Rydberg blockade on a king's graph with vacancies (24 atoms), at detuning Δ = 0.5

24 atoms sit on a square grid of spacing 1 (dots are empty):
  1  .  2  3  4  5
  6  7  .  8  .  9
 10 11  . 12 13  .
 14 15 16 17 18 19
  . 20 21 22 23 24
A radius of 1.6 blockades 55 pairs. No such pair may be doubly excited. In units of half the Rabi frequency, H = −Σ σˣᵢ − Δk on the allowed configurations, where k counts excited atoms and Δ = 0.5. Bound the lowest energy E₀.

Bounds, including those on Hψ/ψ, ⟨k⟩ and the cliques' levels, are rounded outwards (lower ones down, upper ones up). Widths come from the printed bounds.

Keeping the blockade only inside the cliques {1}, {2,3}, {4,5,9}, {6,7,10,11}, {8,12,13}, {14,15,20}, {16,17,21,22}, {18,19,23,24} enlarges the space, which can only lower the energy. Each clique is then a superatom whose drive grows as √size, with lowest level −(0.5 + √(0.25 + 4×4))/2 > −2.266, −(0.5 + √(0.25 + 4×3))/2 = −2, −(0.5 + √(0.25 + 4×2))/2 > −1.687 and −(0.5 + √(0.25 + 4×1))/2 > −1.281, so E₀ ≥ −3×2.266 − 3×2 − 1.687 − 1.281 = −15.766.

Off-diagonal elements are ≤ 0, so E₀ ≥ min Hψ/ψ for any ψ > 0 (Barta). The N(k) configurations with k excitations leave at most F(k) atoms free to be excited. Take ψ = 0.67ᵏ. Then Hψ/ψ (last column) is lowest for an excited set that leaves the most free:
k | N | such a set | its free atoms | F | −k/0.67 − 0.5k − 0.67F ≥
0 | 1 | {} | {1…24} | 24 | −16.08
1 | 24 | {1} | {2,3,4,5,8…24} | 21 | −16.07
2 | 221 | {1,2} | {4,5,9…24} | 18 | −16.05
3 | 999 | {1,2,4} | {10…24} | 15 | −16.03
4 | 2361 | {1,2,4,10} | {12,13,16…24} | 11 | −15.35
5 | 2883 | {1,2,4,10,20} | {12,13,17,18,19,22,23,24} | 8 | −15.33
6 | 1690 | {1,2,4,12,19,22} | {10,11,14,15,20} | 5 | −15.31
7 | 399 | {1,2,10,12,19,20,22} | {4,5,9} | 3 | −15.96
8 | 26 | {1,2,4,10,12,19,20,22} | {} | 0 | −15.95
So this ψ gives E₀ ≥ −16.08. From above, ψ = 0.6ᵏ weights the rows by N×0.36ᵏ ≈ 1, 8.64, 28.6, 46.6, 39.7, 17.4, 3.68, 0.313, 0.00733. The unrounded weights give ⟨k⟩ ≥ 3.259, so E₀ ≤ −(0.5 + 2/0.6)⟨k⟩ ≤ −12.49.

Now let ψ be any function of k. Barta gives E₀ ≥ −15.55 if every ratio r(k) = ψ(k+1)/ψ(k) has F(k)r(k) ≤ 15.55 − 0.5k − k/r(k−1). Rounding each down:
  r(0) = 15.55/24 → 0.6479
  r(1) = (15.55 − 0.5 − 1/0.6479)/21 → 0.6431
  r(2) = (15.55 − 1 − 2/0.6431)/18 → 0.6355
  r(3) = (15.55 − 1.5 − 3/0.6355)/15 → 0.6219
  r(4) = (15.55 − 2 − 4/0.6219)/11 → 0.647
  r(5) = (15.55 − 2.5 − 5/0.647)/8 → 0.6652
  r(6) = (15.55 − 3 − 6/0.6652)/5 → 0.706
  r(7) = (15.55 − 3.5 − 7/0.706)/3 → 0.7116
and finally 15.55 − 4 − 8/0.7116 ≈ 0.31 ≥ 0. This is a tridiagonal eigenproblem with squared off-diagonals (k+1)F(k) = 24, 42, 54, 60, 55, 48, 35, 24. Rayleigh's upper bound replaces F(k) by its mean (k+1)N(k+1)/N(k), giving 24, 2²×221/24 ≈ 36.8, 3²×999/221 ≈ 40.7, 4²×2361/999 ≈ 37.8, 5²×2883/2361 ≈ 30.5, 6²×1690/2883 ≈ 21.1, 7²×399/1690 ≈ 11.6, 8²×26/399 ≈ 4.17.

Barta's and Rayleigh's bounds, each optimized separately, with parameters counted after symmetry and widths relative to the 9.0146 that driving provably gains below −4:
  ψ(k), from the two tridiagonal eigenvalues (8 parameters): [−15.5464, −12.5318], 33%
  a factor per excited atom (24 parameters, 0.2 s): [−14.9195, −12.9478], 22%
  × a function of k (31 parameters, 0.3 s): [−14.4916, −12.9582], 17%
  × a factor per free atom (52 parameters, 2 s): [−13.3241, −13.0088], 3.5%
  × pair factors at distance 2 in the blockade graph (107 parameters, 18 s): [−13.2061, −13.0105], 2.2%
  eigenvector (all 8604 configurations): [−13.0147, −13.0146]

Elsewhere ψ(k) gives [−5.17, −4.74] at Δ = −4, [−13.53, −10.98] at Δ = 0, [−23.39, −19.17] at Δ = 2 and [−161.19, −160.20] at Δ = 20. For large Δ the ends approach −8Δ − 24/Δ and −8Δ − 4.17/Δ.